Three-index conditions on a few orbitals: selenophene (C₄H₄Se), (10e, 10o)

The model geometry is planar C2v, with these bond lengths in Å: C1–C2 1.42; C1–C4, C2–C3 1.36; C3–Se, C4–Se 1.85; C1–H1, C2–H2 1.08; C3–H3, C4–H4 1.08. Angles: C4–C1–C2 115°, H1–C1–C2 123°, H4–C4–C1 127°. H is the Coulomb Hamiltonian of 10 electrons in the 10 natural orbitals of a ¹A₁ CASSCF/cc-pVDZ solution, with 26 inner orbitals (13 a₁, 1 a₂, 4 b₁, 8 b₂) kept full. This finite model is defined by its integrals in double precision, and its lower bounds say nothing about the continuum.

Orbitals (C2v labels; main atomic weights):
1 (a₁): σ(C–C); C1/C2 2s 38%, C1/C2 2p 34%
2 (b₂): σ(C2–C3, C1–C4); C3/C4 2p 37%, C1/C2 2p 32%
3 (a₁): σ(C–C); C1/C2 2p 74%, C3/C4 2p 18%
4 (b₁): π(C–C); C1/C2 2p 73%, C3/C4 2p 25%
5 (a₂): π(C2–C3, C1–C4); C3/C4 2p 70%, C1/C2 2p 29%
6 (b₁): π*(C–C, C–Se); C3/C4 2p 63%, C1/C2 2p 27%
7 (a₂): π*(C–C); C1/C2 2p 71%, C3/C4 2p 29%
8 (a₁): σ*(C2–C3, C1–C4); C3/C4 2p 27%, C1/C2 2p 27%, C3/C4 2s 23%
9 (b₂): σ*(C–C); C1/C2 2s 55%, C1/C2 2p 21%
10 (b₂): σ*(C–C); C1/C2 2p 70%, C3/C4 2s 14%

The determinant Φ with occupations |2222200000⟩ lies at −2553.5885 hartree. E is H's lowest singlet eigenvalue, in millihartree (mEh) from there, and −E will be called the correlation energy. On which orbitals must T1 and T2′ be imposed to mend the DQG lower bound?

Energy bounds are rounded outwards (lower ones down, upper ones up). The gaps and percentages that follow come from the printed numbers.

⟨H⟩ is linear in the one- and two-electron density matrices (the moments), so its minimum under conditions that every state obeys is a lower bound, here certified in interval arithmetic. The minimizing moments are called the optimum. With annihilators a, occupations n = a†a and their total N, ⟨B†B⟩ ≥ 0 for any linear combination B of monomials aa (D), a†a† (Q) or a†a (G). For aaa (T1) or a†aa (T2), the three-electron terms cancel in ⟨B†B + BB†⟩ ≥ 0. T2′ is ⟨B†B + CC†⟩ ≥ 0, where C is of type a†aa and B adds single annihilators to it. The moments are spin-invariant, and obey the sum rules ⟨X(N − 10)⟩ = ⟨XS_z⟩ = 0 for X = 1 or a†a.

Full CI (4,936 ¹A₁ functions) gives a state Ψ with the leading weights |2222200000⟩ 0.909, |2221111000⟩ 0.021, |2222020000⟩ 0.020, |2220202000⟩ 0.0049, |2220220000⟩ 0.0034, |2211201001⟩ 0.0031 and occupations 1.986, 1.982, 1.979, 1.946, 1.918, 0.083, 0.053, 0.019, 0.019, 0.015. Ψ proves E ≤ −128.938 and is numerically exact, so a lower bound's gap to that is its own slack. DQG gives E ≥ −149.1 in 0.3 s, a gap of 20.162 mEh, or 16% of the correlation energy.

Restricted to k orbitals, T1 and T2′ are matrices with one row for each operator, or k(2k² − k + 1) spin-adapted rows. The DQG optimum, with (uncertified) occupations 1.981, 1.978, 1.976, 1.937, 1.902, 0.099, 0.062, 0.022, 0.022, 0.020, violates them by over 10⁻⁵ on 1 of the 45 pairs, 37 of the 120 triples and 163 of the 210 quadruples of orbitals. An eigenvalue is the least value of a condition's mean square over B with coefficients of norm 1. Each line below adds the conditions on one of the most violated sets to DQG, or on all sets of a size at once, as separate matrices.
orbitals | rows | lowest eigenvalue | E ≥ | DQG gap closed
{2,6} | 14 | −0.00013 | −149.1 | 0%
{4,5,6} | 48 | −0.0030 | −149.0 | 0.5%
{1,3,7} | 48 | −0.0030 | −149.0 | 0.5%
{4,5,7} | 48 | −0.0030 | −149.0 | 0.5%
{4,5,6,7} | 116 | −0.0066 | −148.47 | 3.1%
{1,3,5,7} | 116 | −0.0045 | −148.94 | 0.8%
{1,3,4,7} | 116 | −0.0039 | −148.94 | 0.8%
{1,5,6,9} | 116 | −0.0037 | −149.0 | 0.5%
all pairs | 630 | – | −149.1 | 0%
all triples | 5760 | – | −148.83 | 1.3%

Now grow the best of those quadruples, 4 [π(C–C)], 5 [π(C2–C3, C1–C4)], 6 [π*(C–C, C–Se)] and 7 [π*(C–C)], by adding each time the orbital that exposes the lowest eigenvalue. The DQG optimum violates T1 on the set. Take B₁ = a₇↑a₅↓a₅↑ and B₂ = a₇↑a₄↓a₄↑ (braces are anticommutators).
rounded mean of | Ψ | DQG
{B₁†, B₁} = n₅↑n₅↓n₇↑ + (1−n₅↑)(1−n₅↓)(1−n₇↑) = 1 − n₅↑ − n₅↓ − n₇↑ + n₅↑n₅↓ + n₅↑n₇↑ + n₅↓n₇↑ | 0.0301 | 0.0379
{B₂†, B₂} = n₄↑n₄↓n₇↑ + (1−n₄↑)(1−n₄↓)(1−n₇↑) | 0.0095 | 0.0020
{B₁†, B₂} = [n₇↑ + (1−n₇↑)]a†₅↑a†₅↓a₄↓a₄↑ = a†₅↑a†₅↓a₄↓a₄↑ | 0.0124 | 0.0141
In the last column the cross term's size exceeds the Cauchy–Schwarz limit √(0.0379×0.0020) = 0.0087. For B = B₁ − 2B₂, ⟨B†B + BB†⟩ = 0.0379 + 4×0.0020 − 4×0.0141 = −0.0105, against 0.0185 in Ψ.
The DQG optimum violates T2′ on the set. Take B₁ = a†₅↓a₆↑a₄↑ and B₂ = a†₄↓a₆↑a₅↑.
rounded mean of | Ψ | DQG
{B₁†, B₁} = n₄↑(1−n₅↓)n₆↑ + (1−n₄↑)n₅↓(1−n₆↑) = n₅↓ − n₄↑n₅↓ + n₄↑n₆↑ − n₅↓n₆↑ | 0.0307 | 0.0376
{B₂†, B₂} = (1−n₄↓)n₅↑n₆↑ + n₄↓(1−n₅↑)(1−n₆↑) | 0.0100 | 0.0024
{B₁†, B₂} = −[n₆↑ + (1−n₆↑)]a†₄↑a†₄↓a₅↓a₅↑ = −a†₄↑a†₄↓a₅↓a₅↑ | −0.0124 | −0.0141
In the last column the cross term's size exceeds the Cauchy–Schwarz limit √(0.0376×0.0024) = 0.0095. For B = B₁ + 2B₂, ⟨B†B + BB†⟩ = 0.0376 + 4×0.0024 − 4×0.0141 = −0.0092, against 0.0211 in Ψ. With 116 rows on {4,5,6,7} (0.6 s), E ≥ −148.47: 3.1% of the DQG gap is closed.

Adding orbital 1, 2, 3, 8, 9 or 10 would expose an eigenvalue of −0.0015, −0.0023, −0.0018, −0.0019, −0.0022 or −0.0012, so 2 [σ(C2–C3, C1–C4)] is next. The previous optimum violates T1 on the enlarged set. Take B₁ = a₇↑a₂↓a₂↑, B₂ = a₆↑a₅↑a₄↓ and B₃ = a₇↑a₄↓a₄↑, with {B₁†, B₂} = 0.
rounded mean of | Ψ | optimum
{B₁†, B₁} = n₂↑n₂↓n₇↑ + (1−n₂↑)(1−n₂↓)(1−n₇↑) = 1 − n₂↑ − n₂↓ − n₇↑ + n₂↑n₂↓ + n₂↑n₇↑ + n₂↓n₇↑ | 0.02575 | 0.02509
{B₂†, B₂} = n₄↓n₅↑n₆↑ + (1−n₄↓)(1−n₅↑)(1−n₆↑) | 0.01734 | 0.01735
{B₃†, B₃} = n₄↑n₄↓n₇↑ + (1−n₄↑)(1−n₄↓)(1−n₇↑) | 0.00953 | 0.00552
{B₁†, B₃} = [n₇↑ + (1−n₇↑)]a†₂↑a†₂↓a₄↓a₄↑ = a†₂↑a†₂↓a₄↓a₄↑ | 0.00139 | 0.00439
{B₂†, B₃} = −[n₄↓ + (1−n₄↓)]a†₅↑a†₆↑a₇↑a₄↑ = −a†₅↑a†₆↑a₇↑a₄↑ | 0.01171 | 0.00936
For B = B₁ + 3B₂ − 5B₃, the last column gives ⟨B†B + BB†⟩ = 0.02509 + 9×0.01735 + 25×0.00552 − 10×0.00439 − 30×0.00936 = −0.00546, against 0.05486 in Ψ.
The previous optimum violates T2′ on the enlarged set. Take B₁ = a†₆↓a₇↑a₅↑, B₂ = a†₂↓a₄↑a₂↑ and B₃ = a†₆↓a₆↑a₄↑, with {B₁†, B₂} = 0.
rounded mean of | Ψ | optimum
{B₁†, B₁} = n₅↑(1−n₆↓)n₇↑ + (1−n₅↑)n₆↓(1−n₇↑) = n₆↓ − n₅↑n₆↓ + n₅↑n₇↑ − n₆↓n₇↑ | 0.03068 | 0.03724
{B₂†, B₂} = n₂↑(1−n₂↓)n₄↑ + (1−n₂↑)n₂↓(1−n₄↑) | 0.00571 | 0.00566
{B₃†, B₃} = n₄↑n₆↑(1−n₆↓) + (1−n₄↑)(1−n₆↑)n₆↓ | 0.00867 | 0.00401
{B₁†, B₃} = [(1−n₆↓) + n₆↓]a†₅↑a†₇↑a₆↑a₄↑ = a†₅↑a†₇↑a₆↑a₄↑ | −0.01264 | −0.01112
{B₂†, B₃} = −[n₄↑ + (1−n₄↑)]a†₂↑a†₆↓a₆↑a₂↓ = −a†₂↑a†₆↓a₆↑a₂↓ | −0.00084 | −0.00240
For B = B₁ + B₂ + 3B₃, the last column gives ⟨B†B + BB†⟩ = 0.03724 + 0.00566 + 9×0.00401 − 6×0.01112 − 6×0.00240 = −0.00213, against 0.03354 in Ψ. With 230 rows on {2,4,5,6,7} (0.7 s), E ≥ −148.39: 3.5% of the DQG gap is closed.

Adding orbital 1, 3, 8, 9 or 10 would expose an eigenvalue of −0.0034, −0.0031, −0.0043, −0.0033 or −0.0024, so 8 [σ*(C2–C3, C1–C4)] is next. The previous optimum violates T1 on the enlarged set. Take B₁ = a₇↑a₆↓a₆↑, B₂ = a₇↑a₆↓a₄↑, B₃ = a₈↑a₆↑a₂↓ and B₄ = a₆↓a₆↑a₅↑, with {B₂†, B₃} = 0.
rounded mean of | Ψ | optimum
{B₁†, B₁} = n₆↑n₆↓n₇↑ + (1−n₆↑)(1−n₆↓)(1−n₇↑) = 1 − n₆↑ − n₆↓ − n₇↑ + n₆↑n₆↓ + n₆↑n₇↑ + n₆↓n₇↑ | 0.92854 | 0.92685
{B₂†, B₂} = n₄↑n₆↓n₇↑ + (1−n₄↑)(1−n₆↓)(1−n₇↑) | 0.01732 | 0.01759
{B₃†, B₃} = n₂↓n₆↑n₈↑ + (1−n₂↓)(1−n₆↑)(1−n₈↑) | 0.00537 | 0.00600
{B₄†, B₄} = n₅↑n₆↑n₆↓ + (1−n₅↑)(1−n₆↑)(1−n₆↓) | 0.00948 | 0.00558
{B₁†, B₂} = [n₆↓n₇↑ − (1−n₆↓)(1−n₇↑)]a†₆↑a₄↑ = −(1 − n₆↓ − n₇↑)a†₆↑a₄↑ | 0.00096 | −0.01043
{B₁†, B₃} = −[n₆↑ + (1−n₆↑)]a†₆↓a†₇↑a₈↑a₂↓ = −a†₆↓a†₇↑a₈↑a₂↓ | 0.00001 | −0.00022
{B₁†, B₄} = [n₆↑n₆↓ − (1−n₆↑)(1−n₆↓)]a†₇↑a₅↑ = −(1 − n₆↑ − n₆↓)a†₇↑a₅↑ | −0.00024 | 0.00949
{B₂†, B₄} = −[n₆↓ + (1−n₆↓)]a†₄↑a†₇↑a₆↑a₅↑ = −a†₄↑a†₇↑a₆↑a₅↑ | 0.01171 | 0.00949
{B₃†, B₄} = [n₆↑ + (1−n₆↑)]a†₂↓a†₈↑a₆↓a₅↑ = a†₂↓a†₈↑a₆↓a₅↑ | −0.00046 | −0.00157
For B = B₁ + 22B₂ − 10B₃ − 40B₄, the last column gives ⟨B†B + BB†⟩ = 0.92685 + 484×0.01759 + 100×0.00600 + 1600×0.00558 − 44×0.01043 + 20×0.00022 − 80×0.00949 − 1760×0.00949 − 800×0.00157 = −0.20371, against 4.10006 in Ψ.
The previous optimum violates T2′ on the enlarged set. Take B₁ = a†₅↓a₆↑a₅↑, B₂ = a†₇↓a₇↑a₆↑, B₃ = a†₄↓a₆↑a₄↑ and B₄ = a†₈↓a₈↑a₆↑.
rounded mean of | Ψ | optimum
{B₁†, B₁} = n₅↑(1−n₅↓)n₆↑ + (1−n₅↑)n₅↓(1−n₆↑) = n₅↓ − n₅↑n₅↓ + n₅↑n₆↑ − n₅↓n₆↑ | 0.01795 | 0.01732
{B₂†, B₂} = n₆↑n₇↑(1−n₇↓) + (1−n₆↑)(1−n₇↑)n₇↓ | 0.00861 | 0.00992
{B₃†, B₃} = n₄↑(1−n₄↓)n₆↑ + (1−n₄↑)n₄↓(1−n₆↑) | 0.00972 | 0.00599
{B₄†, B₄} = n₆↑n₈↑(1−n₈↓) + (1−n₆↑)(1−n₈↑)n₈↓ | 0.00580 | 0.00448
{B₁†, B₂} = −[n₆↑ + (1−n₆↑)]a†₅↑a†₇↓a₇↑a₅↓ = −a†₅↑a†₇↓a₇↑a₅↓ | 0.00755 | 0.01020
{B₁†, B₃} = [n₆↑ + (1−n₆↑)]a†₄↓a†₅↑a₅↓a₄↑ = a†₄↓a†₅↑a₅↓a₄↑ | −0.00873 | −0.00639
{B₁†, B₄} = −[n₆↑ + (1−n₆↑)]a†₅↑a†₈↓a₈↑a₅↓ = −a†₅↑a†₈↓a₈↑a₅↓ | −0.00084 | −0.00196
{B₂†, B₃} = −[n₆↑ + (1−n₆↑)]a†₄↓a†₇↑a₇↓a₄↑ = −a†₄↓a†₇↑a₇↓a₄↑ | −0.00053 | −0.00051
{B₂†, B₄} = [n₆↑ + (1−n₆↑)]a†₇↑a†₈↓a₈↑a₇↓ = a†₇↑a†₈↓a₈↑a₇↓ | −0.00109 | −0.00052
{B₃†, B₄} = −[n₆↑ + (1−n₆↑)]a†₄↑a†₈↓a₈↑a₄↓ = −a†₄↑a†₈↓a₈↑a₄↓ | −0.00051 | −0.00112
For B = 2B₁ − 2B₂ + 2B₃ + B₄, the last column gives ⟨B†B + BB†⟩ = 4×0.01732 + 4×0.00992 + 4×0.00599 + 0.00448 − 8×0.01020 − 8×0.00639 − 4×0.00196 + 8×0.00051 + 4×0.00052 − 4×0.00112 = −0.00148, against 0.02388 in Ψ. With 402 rows on {2,4,5,6,7,8} (0.9 s), E ≥ −147.94: 5.8% of the DQG gap is closed.

Adding orbital 1, 3, 9 or 10 would expose an eigenvalue of −0.0040, −0.0047, −0.0040 or −0.0039, so 3 [σ(C–C)] is next. With 644 rows on {2,3,4,5,6,7,8} (1.4 s), E ≥ −147.14: 9.7% of the DQG gap is closed.

Adding orbital 1, 9 or 10 would expose an eigenvalue of −0.0052, −0.0058 or −0.0052, so 9 [σ*(C–C)] is next. With 968 rows on {2,3,4,5,6,7,8,9} (2.8 s), E ≥ −144.68: 22% of the DQG gap is closed.

Adding orbital 1 or 10 would expose an eigenvalue of −0.0069 or −0.0060, so 1 [σ(C–C)] is next. With 1,386 rows on {1,2,3,4,5,6,7,8,9} (5.0 s), E ≥ −138.77: 51% of the DQG gap is closed.

Orbital 10 [σ*(C–C)] comes last. With 1,910 rows on {1,2,3,4,5,6,7,8,9,10} (7.8 s), E ≥ −129.684: 96% of the DQG gap is closed, and 0.746 mEh (0.58% of the correlation energy) is left.

So 9 of the 10 orbitals, with 73% of the rows, bring 53% of what all 10 gain.